Error bounds on the valence s population of Ca in CaB

CaB has a bond of 2.69 Å, with z pointing from Ca to B. Ĥ is the Coulomb Hamiltonian of 5 electrons (20 more are frozen) in 8 orbitals: 7σ² 8σ² 3π¹ of Hartree–Fock (ROHF) in cc-pVTZ, and the 5 virtual combinations closest to the ANO-RCC-MB space. Its rounded integrals define a finite-basis problem, not the continuum one. Energies are in mEh, with totals counted from E(ROHF) = −701.277 Eh. The spin-averaged Fock levels are 7σ −507 (84% on B), 8σ −191 (74% on Ca), 3π −90/28, 9σ 35, 4π 70/132 and 10σ 181 (61% on Ca). Percentages are uncertified weights of orbitals on atoms and, below, of vectors in excitations i → a of the ROHF determinant (only the largest are listed).

ψ is the lowest of 252 ²B₁ states (in C₂v), and A is the valence s population of Ca, the number of electrons in that atomic orbital. Operators are projected on these states. Atomic orbitals are the valence ANO-RCC-MB functions, projected on the active orbitals and Löwdin-orthogonalized. Enclose ⟨A⟩ in ψ from the means E, a and standard deviations σ, Δ of Ĥ, A in trial states φ: Ritz vectors in the Hartree–Fock determinant's Krylov spaces. A sharp floor under the second level may be used. Bounds are rounded outwards. Widths are taken from the printed bounds; other table entries, intermediate steps and diagnostics use unrounded values.

As an exception, ratios quoted in the text come from the printed numbers. Bounds on sin θ are rounded up, and the worst-case cos θ down.

The one-electron matrix of A has the rounded eigenvalues 0 (×7), 1. Filling the unrounded ones from either end with 3 up spins and 2 down spins gives A₋ = 0 ≤ A ≤ A₊ = 2. Shell by shell, ROHF gives 2×0.0714 (7σ) + 2×0.7057 (8σ) ≈ 1.554. The determinant's Δ² = 2×0.323² (8σ → 10σ) + 2×0.229² (8σ → 9σ) + 2×0.103² (7σ → 10σ) + 2×0.0730² (7σ → 9σ) ≈ 0.59², and its σ² = 167² is 18% 7σ² → 4π², 16% 8σ² → 9σ² and 11% 7σ² → 3π 4π. The second ²B₁ level (63% 8σ → 9σ), rounded down, is β = −12. A verified Cholesky factorization of Ĥ − β plus a rank-one term proves that only ψ lies below it (this step needs the whole matrix, and is not timed below).

Write ψ = φ cos θ + χ sin θ, with χ ⊥ φ. Any admixture of levels above β adds to the spread of φ's energy, so (Temple, Eckart) tan θ ≤ σ/(β − E), which for Krylov 4 is 44.12/(−12 + 64.2): at worst, sin θ = 0.6456 and cos θ = 0.7636. If B ⪰ 0 has mean b in φ, Cauchy–Schwarz gives ⟨B⟩ ≥ ⟨ψ|B|φ⟩²/b ≥ (b cos θ − Δ sin θ)²/b for a positive bracket (Weinhold). Here a = 1.407 and Δ = 0.6579. For B = A the bracket is 1.407×0.7636 − 0.6579×0.6456 = 0.650, so ⟨A⟩ ≥ 0.650²/1.407 ≈ 0.30. For B = 2 − A the bracket is 0.593×0.7636 − 0.6579×0.6456 = 0.028, which adds next to nothing to A₊.

The same steps for each trial state, with the milliseconds taken to find it, give:
φ | dimension | ms | E | σ | a | Δ | sin θ ≤ | lower | upper
ROHF | 1 | <0.1 | 0.0 | 167 | 1.554 | 0.589 | no bound, as E > β | – | –
Krylov 2 | 2 | 0.1 | −50.1 | 78.7 | 1.524 | 0.580 | 0.901 | 0.01 | A₊
Krylov 4 | 4 | 0.2 | −64.2 | 44.1 | 1.407 | 0.658 | 0.646 | 0.30 | A₊
Krylov 6 | 6 | 0.3 | −67.4 | 24.5 | 1.328 | 0.678 | 0.405 | 0.66 | 1.83
Krylov 8 | 8 | 0.4 | −68.8 | 14.1 | 1.280 | 0.666 | 0.241 | 0.91 | 1.60
Krylov 12 | 12 | 0.5 | −69.2 | 3.07 | 1.265 | 0.653 | 0.0537 | 1.19 | 1.34
Krylov 16 | 16 | 0.6 | −69.2 | 0.649 | 1.265 | 0.653 | 0.0114 | 1.249 | 1.280
Krylov 24 | 24 | 0.9 | −69.2 | 0.0421 | 1.2649 | 0.653 | 0.000736 | 1.2639 | 1.2659

The ROHF value, 1.55427, is first excluded by Krylov 12, and Krylov 24 proves that correlation in this space lowers ⟨A⟩ by 0.2883 to 0.2904. The width at Krylov 24 is 0.69% of 0.289, the distance from ROHF's 1.554 to the uncertified true 1.265.

Diagonalization (uncertified) gives E₀ = −69.21 and ⟨A⟩ = 1.26492, and locates the slack. For some of the trial states, the table compares the bound on sin θ that an exact E₀ would allow with the true value, and then shows what the error χ is made of and how much it changes ⟨A⟩:
φ | E − E₀ | Eckart's √((E − E₀)/(β − E₀)) | true sin θ | χ | unsigned cosine of χ and (A − a)φ | linear term, sin 2θ ⟨χ, Aφ⟩ | ⟨A⟩ − a
Krylov 4 | 5.0 | 0.30 | 0.21 | 66% singles | 0.47 | −0.13 | −0.14
Krylov 6 | 1.8 | 0.18 | 0.13 | 72% singles | 0.33 | −0.057 | −0.063
Krylov 8 | 0.44 | 0.089 | 0.055 | 62% singles | 0.18 | −0.013 | −0.015
Krylov 12 | 0.023 | 0.020 | 0.013 | 49% singles | 0.026 | 0.00044 | 0.00034
Krylov 16 | 0.0017 | 0.0055 | 0.0046 | 67% singles | 0.057 | 0.00034 | 0.00033

At Krylov 6, the bound on sin θ is 3.1 times the truth: it allows for an error only 57.2 above E₀, while the root-mean-square excitation is 193.

With Krylov 24's sin θ ≤ 0.000736, other observables are bounded too:
observable | range | ROHF | a | Δ | lower | upper
spin population of B, n↑ − n↓ on that atom for the largest S_z | [−2, 3] | 0.9495 | 0.9784 | 0.591 | 0.9775 | 0.9793
occupation of 3π, the number of electrons in that shell | [0, 4] | 1 | 1.0099 | 0.348 | 1.0093 | 1.0105

Varying Ca–B, with new orbitals, Krylov 24 gives:
Ca–B | β − E | σ | sin θ ≤ | range | a | Δ | lower | upper
2.30 Å | 58 | 0.0257 | 0.000446 | [0, 2] | 1.0458 | 0.626 | 1.0452 | 1.0464
2.69 Å | 57 | 0.0421 | 0.000736 | [0, 2] | 1.2649 | 0.653 | 1.2639 | 1.2659
3.10 Å | 57 | 0.0268 | 0.000472 | [0, 2] | 1.4955 | 0.657 | 1.4948 | 1.4962
3.60 Å | 58 | 0.0188 | 0.000326 | [0, 2] | 1.69037 | 0.624 | 1.68996 | 1.69078
4.30 Å | 63 | 0.00625 | 9.85×10⁻⁵ | [0, 2] | 1.78429 | 0.593 | 1.78416 | 1.78441

So ⟨A⟩ rises at each step from 2.30 Å to 4.30 Å.